An interlayer exciton above a metal gate

The carriers' planes are d = 0.25 apart, and the nearer is 1 from the gate, so v = 1/√(r² + 0.0625) − 1/√(r² + 5.0625). In excitonic units the relative motion in the continuum plane has H = −½∇² + V, with V = −v. Enclose E, the lowest level with angular momentum m = 0.

Bounds are rounded outwards (lower ones down, upper ones up), and coefficients so as to raise the parabola. Gaps and percentages come from the printed numbers.

Near 0, v ≈ 32/9, and far out v ≈ 2.5/r³. Since V ≥ −1/r, the Coulomb level with no nodes, n = 1/2, gives E ≥ −1²/(2·0.5²) = −2. V is concave in r², so it lies below the parabola −0.771 + 0.2414r² that touches at r = 1.2. Its frequency is ω = √0.4828, so E ≤ −0.771 + ω ≤ −0.076.

The positive function ψ = (r + 0.15)^(0.18) exp(−1.2r) has
  Hψ/ψ = V − 0.72 + 0.816/(r + 0.15) + 0.0738/(r + 0.15)².
Interval arithmetic shows that this exceeds −0.722 everywhere, so by Barta's theorem E does too.
Some values, each from the unrounded v:
r | r·v | V | parabola | Hψ/ψ
0.03 | 0.106 | −3.53 | −0.771 | 2.56
0.1 | 0.327 | −3.27 | −0.769 | 0.455
0.2 | 0.536 | −2.68 | −0.761 | −0.467
0.5 | 0.677 | −1.35 | −0.711 | −0.645
0.7 | 0.645 | −0.921 | −0.653 | −0.579
1 | 0.564 | −0.564 | −0.530 | −0.519
2 | 0.328 | −0.164 | 0.195 | −0.488
5 | 0.0868 | −0.0174 | 5.26 | −0.576

Temple's E ≥ ⟨H⟩ − variance/(ρ − ⟨H⟩) needs a floor ρ under all but one level of m = 0. Counting nodes in a staircase below V gives ρ = −0.001. The trial φ = (1 + 1.8r)exp(−1.8r) has Hφ = (3.24 − 2.916r)exp(−1.8r) + Vφ, so ⟨H⟩ ≈ 0.5400 − 1.0491 = −0.5091, the first term being kinetic, with variance 0.0150. Subtracting 0.0150/0.508 gives E ≥ −0.539.

Lehmann's and Ritz's bounds from (1 + αr)exp(−αr), with a geometric sequence of α chosen afresh in each row. The moments (uncertified) are Ritz's, and the variance is that of the mixture with the highest Temple bound. Gaps are relative to the binding at the best upper bound.
functions | first α | ratio | ⟨r⟩ | ⟨v⟩ | variance | lower | upper | gap/binding | seconds, given the α
1 | 1.8 | – | 0.864 | 1.05 | 0.015 | −0.539 | −0.509 | 0.058 | 0.03
2 | 1.2 | 2 | 0.970 | 0.988 | 0.0024 | −0.5197 | −0.5155 | 0.0081 | 0.03
3 | 1.4 | 2 | 0.950 | 0.993 | 6.2e-4 | −0.5173 | −0.5160 | 0.0025 | 0.04
5 | 0.7 | 2 | 0.952 | 0.992 | 1.7e-4 | −0.51621 | −0.51605 | 3.1e-4 | 0.05
8 | 0.9 | 1.5 | 0.951 | 0.993 | 3.5e-7 | −0.51608505 | −0.51608439 | 1.3e-6 | 0.06
12 | 0.4 | 1.5 | 0.951 | 0.993 | 3.1e-9 | −0.5160844679 | −0.5160844634 | 8.7e-9 | 0.09

So −0.5160844679 ≤ E ≤ −0.5160844634. Half of the variance comes from r < 0.70 with one function, and from r < 0.52 with 12. Relative to the binding energy, the earlier lower bounds fall short of the best upper one by 288% (Coulomb) and 40% (Barta).

Varying d:
d | parabola | lower | upper
0.0875 | −0.068 | −0.89100 | −0.89093
0.175 | −0.074 | −0.64273 | −0.64271
0.25 | −0.076 | −0.51609 | −0.51608
0.35 | −0.074 | −0.40460 | −0.40458
0.7 | −0.0585 | −0.21664 | −0.21663